Two-dimensional H₂⁺ at a bond length of 0.4: a lower bound from the local energy, built term by term

An electron moves in the xz plane around two fixed nuclei on the z axis: A, of charge 1, at z = −0.2, and B, of charge 1, at z = 0.2. Its distances are a from A and b from B. E is the ground-state energy. In atomic units, without the constant Coulomb energy between A and B,
  H = −∇²/2 + V, with V = −1/a − 1/b.
A large variational calculation gives E ≈ −5.25365 (computed), and the continuum starts at 0. The task is to prove a lower bound without a basis set.

Use the elliptic coordinates λ = 5(a + b)/2 and μ = 5(a − b)/2, and let p = λ² − μ², so that λ ≥ 1, −1 ≤ μ ≤ 1 and V = −10λ/p. The lowest state is unique and has no nodes, so it is a function of λ and μ that is even in μ. With Δ = ∇²,
  |∇λ|² = 25(λ² − 1)/p, |∇μ|² = 25(1 − μ²)/p, ∇λ·∇μ = 0, Δλ = 25λ/p, Δμ = −25μ/p.

The local energy of φ = exp(−S) is
  W = Hφ/φ = V + ΔS/2 − |∇S|²/2.
For any state ψ of this form, integration by parts gives ⟨ψ|H − W|ψ⟩ = ∫|∇ψ − ψ∇φ/φ|²/2 ≥ 0, so E ≥ inf W (Barta's inequality). Here S must be finite inside the region. It may have cusps, but no kink across a line, which would add a delta function to W. W is concave in the coefficients of S, so optimizing them is a convex problem with one constraint for each configuration, and only a few constraints are active. Adding a multiple of f to S changes W at the rate Δf/2 − ∇S·∇f. It can raise the best bound by at most its coefficient times the sum of these rates, weighted by the active constraints' Lagrange multipliers. Limits are for ε → 0⁺. Where W diverges, the constraint is that its leading coefficient is not negative, and the rates are those of that coefficient. The rates use the printed coefficients. Multipliers and optimized values are only computed. The multipliers add up to 1, apart from those where W diverges, and negligible ones are left out. “Proved” means that W ≥ the bound, with its denominators cleared, was verified rigorously for all configurations by Bernstein subdivision. Proved bounds are rounded down, and the gaps and their percentages come from the bounds and E as printed.

Start with S = αλ, for which
  W = −25α²(λ² − 1)/(2p) + 5(5α − 4)λ/(2p).
With α = 0.8, E ≥ −8 is proved, which leaves a gap of 2.7 to the computed E.
At the optimum, the active constraints are:
  (1) λ = 3, μ = 1 (on the axis, 0.40 from B): W = −25α²/2 + 75α/16 − 15/4, multiplier 1
  (2) λ = 1 + ε, μ = 1 (at B): εW → 25α/4 − 5, multiplier 2.5

Each new term comes from a scan of simple ones, with constants sized from the variational wave function. Every candidate in turn is added, with all the coefficients roughly optimized, and one is picked by how much of the gap it closes, with a penalty for a long Δf. The other candidates shown are sampled afterwards, favouring those that gain, but leaving out any that beat it or nearly tie. Pairs of the candidates shown are tried too, though some may be skipped. A pair is kept only if it looks clearly better than those tried that include the term picked and have no tiny coefficient. The search also tries dropping a term that it added earlier, or changing any constant in it. These tries are reported only when they are adopted.

Round 1. About 30 candidates are tried for a term βf, including these:
  f = 1/λ², Δf = 50(2/λ² − 3/λ⁴)/p.
  f = λμ², Δf = 25λ(2 − 3μ²)/p.
  f = μ²/λ, Δf = 25(2/λ − 2μ²/λ³ − 3μ²/λ)/p.
  f = μ², Δf = 50(1 − 2μ²)/p.
  f = 1/λ, Δf = 25(1/λ − 2/λ³)/p.
  f = μ²/(5 + λ), Δf = (50(1 − 2μ²)/(5 + λ) − 25λμ²/(5 + λ)² + 50μ²(λ² − 1)/(5 + λ)³)/p.
One more from the sample is left out, because its weighted sum of rates is unreliable.
With all the coefficients optimized again:
  f | rates at (1), (2) | weighted sum | best β | bound
  1/λ² | 2.1, −13 | −30 | no gain (meaning under about 1% of what is left to gain)
  λμ² | −25, −6.3 | −41 | −0.12 | −6.66
  μ²/λ | 1.6, −19 | −46 | −0.16 | −6.61
  μ² | −3.1, −13 | −36 | −0.11 | −5.44
  1/λ | 2.6, −6.3 | −13 | no gain
  μ²/(5 + λ) | −0.10, −2.3 | −5.9 | −0.70 | −5.47
Keep μ², so that S = αλ + βμ².
With β = −0.11 and α = 0.61, E ≥ −5.446 is proved, which leaves a gap of 0.19.
At the optimum, the active constraint is:
  (1) λ = 1.49, μ = 0.74 (0.15 from B): multiplier 1

Round 2. About 25 candidates are tried for a term γf, including these:
  f = μ⁴/λ², Δf = 150(2μ²/λ² − μ⁴/λ⁴ − 2μ⁴/λ²)/p.
  f = λ/(0.5 + λ), Δf = (25λ/(0.5 + λ) + 25(2 − 3λ²)/(0.5 + λ)² + 50(λ³ − λ)/(0.5 + λ)³)/p.
  f = ln(20 + λ²), Δf = (50(2λ² − 1)/(20 + λ²) + 100(λ² − λ⁴)/(20 + λ²)²)/p.
  f = 1/λ².
  f = λ/(2 + λ), Δf = (25λ/(2 + λ) + 25(2 − 3λ²)/(2 + λ)² + 50(λ³ − λ)/(2 + λ)³)/p.
With all the coefficients optimized again:
  f | rate at (1) | best γ | bound
  μ⁴/λ² | 10 | 0.0043 | −5.404
  λ/(0.5 + λ) | −1.2 | −0.11 | −5.331
  ln(20 + λ²) | 0.66 | 0.21 | −5.312
  1/λ² | 11 | 0.0084 | −5.368
  λ/(2 + λ) | −0.86 | −0.17 | −5.303
Keep λ/(2 + λ), so that S = αλ + βμ² + γλ/(2 + λ).
With γ = −0.165, β = −0.105 and α = 0.636, E ≥ −5.306 is proved, which leaves a gap of 0.052.
At the optimum, the active constraints are:
  (1) λ = 2.06, μ = 0.74 (0.26 from B): multiplier 0.81
  (2) λ = 1, μ = 0.74 (between A and B, 0.052 from B): multiplier 0.19
Constraint (2) lies on λ = 1, where
  W = 25β − 50β²μ² + 5(45α + 10γ − 36)/(18(1 − μ²)) − 25βμ²/(1 − μ²).

Round 3. About 25 candidates are tried for a term δf, including these:
  f = μ⁶, Δf = 150(5μ⁴ − 6μ⁶)/p.
  f = μ⁴, Δf = 100(3μ² − 4μ⁴)/p.
  f = 1/λ².
  f = ln(2 + λ + μ) + ln(2 + λ − μ), Δf = (25(λ − μ)/(2 + λ + μ) + 25(μ² − λ²)/(2 + λ + μ)² + 25(λ + μ)/(2 + λ − μ) + 25(μ² − λ²)/(2 + λ − μ)²)/p.
  f = ln(3 − μ²), Δf = (50(2μ² − 1)/(3 − μ²) + 100(μ⁴ − μ²)/(3 − μ²)²)/p.
With all the coefficients optimized again:
  f | rates at (1), (2) | weighted sum | best δ | bound
  μ⁶ | 11, 90 | 26 | 0.0014 | −5.275
  μ⁴ | 6.8, 55 | 16 | 0.0028 | −5.261
  1/λ² | 5.2, −55 | −6.2 | −0.00060 | −5.301
  ln(2 + λ + μ) + ln(2 + λ − μ) | −4.8, 19 | −0.28 | −0.048 | −5.298
  ln(3 − μ²) | −0.58, −4.8 | −1.4 | −0.032 | −5.267
Keep μ⁴, so that S = αλ + βμ² + γλ/(2 + λ) + δμ⁴.
With δ = 0.00275, γ = −0.17, β = −0.1079 and α = 0.63302, E ≥ −5.2612 is proved, which leaves a gap of 0.0076.
At the optimum, the active constraints are:
  (1) λ = 2.06, μ = 1 (on the axis, 0.21 from B): multiplier 0.691
  (2) λ = 1, μ = 0.52 (between A and B, 0.096 from B): multiplier 0.3
  (3) λ = 2, μ = 0.5 (0.30 from B): multiplier 0.009
  (4) λ = 1 + ε, μ = 1 (at B): εW → 25α/4 − 25β/2 + 25γ/18 − 25δ − 5, multiplier 0.016
Constraint (1) lies on μ = 1, where
  W = 25γλ/(2(2 + λ)(λ² − 1)) − 25γ/(2 + λ)² − 25γλ²/(2(2 + λ)²(λ² − 1)) + 25γλ/(2 + λ)³ − 25(β + 2δ)/(λ² − 1) + 5(5α − 4)λ/(2(λ² − 1)) − 25(α + γ/(2 + λ) − γλ/(2 + λ)²)²/2.

Round 4. About 20 candidates are tried for a term ηf, including these:
  f = 1/λ.
  f = λ/(0.5 + λ).
  f = ln(5 + λ²), Δf = (50(2λ² − 1)/(5 + λ²) + 100(λ² − λ⁴)/(5 + λ²)²)/p.
  f = 1/λ².
  f = ln(λ² + μ²), Δf = 100/(λ² + μ²)².
  f = μ⁶.
With all the coefficients optimized again:
  f | rates at (1), (2), (3), (4) | weighted sum | best η | bound
  1/λ | 4.6, −17, 3.9, −6.3 | −2.0 | −0.0023 | −5.2581
  λ/(0.5 + λ) | −1.3, 3.8, −1.1, 1.4 | 0.25 | 0.021 | −5.2575
  ln(5 + λ²) | −3.1, 5.7, −2.2, 2.1 | −0.42 | −0.014 | −5.2553
  1/λ² | 5.9, −34, 5.1, −13 | −6.3 | −0.00063 | −5.2585
  ln(λ² + μ²) | −10, 33, −8.6, 0 | 2.9 | no gain
  μ⁶ | −23, 26, 4.5, −38 | −8.7 | −0.00013 | −5.2599
Keep ln(5 + λ²), so that S = αλ + βμ² + γλ/(2 + λ) + δμ⁴ + η ln(5 + λ²).
With η = −0.014, δ = 0.00274, γ = −0.1869, β = −0.107756 and α = 0.64165, E ≥ −5.25532 is proved, which leaves a gap of 0.0017.
At the optimum, the active constraints are:
  (1) λ = 1.66, μ = 1 (on the axis, 0.13 from B): multiplier 0.39
  (2) λ = 1, μ = 0.52 (between A and B, 0.096 from B): multiplier 0.25
  (3) λ = 3.8, μ = 0.5 (0.66 from B): multiplier 0.23
  (4) λ = 1.67, μ = 0.52 (0.23 from B): multiplier 0.13

Round 5. About 17 candidates are tried for a term ζf, including these:
  f = λμ².
  f = 1/λ².
  f = 1/λ.
  f = μ⁶.
  f = ln(2 + λ² − μ²), Δf = (100(λ² − μ² − λ⁴ + μ⁴)/(2 + λ² − μ²)² − 100(1 − λ² − μ²)/(2 + λ² − μ²))/p.
  f = ln(1.5 − μ²), Δf = (50(2μ² − 1)/(1.5 − μ²) + 100(μ⁴ − μ²)/(1.5 − μ²)²)/p.
  f = μ²/(2 + λ), Δf = (50(1 − 2μ²)/(2 + λ) − 25λμ²/(2 + λ)² + 50μ²(λ² − 1)/(2 + λ)³)/p.
With all the coefficients optimized again:
  f | rates at (1), (2), (3), (4) | weighted sum | best ζ | bound
  λμ² | −27, 23, 1.0, 8.3 | −3.5 | no gain
  1/λ² | 11, −34, 0.76, 7.9 | −3.0 | −0.00011 | −5.25503
  1/λ | 6.7, −17, 1.2, 4.7 | −0.75 | −0.00041 | −5.25504
  μ⁶ | −43, 26, 1.2, 7.5 | −9.0 | −0.00013 | −5.25417
  ln(2 + λ² − μ²) | −2.3, 3.9, −6.6, −4.2 | −2.0 | no gain
  ln(1.5 − μ²) | 28, −24, −1.2, −7.0 | 3.7 | 0.00025 | −5.25457
  μ²/(2 + λ) | −3.1, 5.7, 0.29, 1.6 | 0.49 | no gain
Keep μ⁶, so that S = αλ + βμ² + γλ/(2 + λ) + δμ⁴ + η ln(5 + λ²) + ζμ⁶.
With ζ = −0.00013, η = −0.014, δ = 0.00295, γ = −0.18704, β = −0.10784 and α = 0.641583, E ≥ −5.25418 is proved, which leaves a gap of 0.00053.

In all, S = 0.641583λ − 0.10784μ² − 0.18704λ/(2 + λ) + 0.00295μ⁴ − 0.014 ln(5 + λ²) − 0.00013μ⁶
gives E ≥ −5.25418. The gap is 0.019% of the first one, and 0.010% of the binding energy. Optimized, all the terms give −5.25417, and leaving out one that was added earlier would give:
  without μ²: −5.86
  without λ/(2 + λ): −5.309
  without μ⁴: −5.2689
  without ln(5 + λ²): −5.2599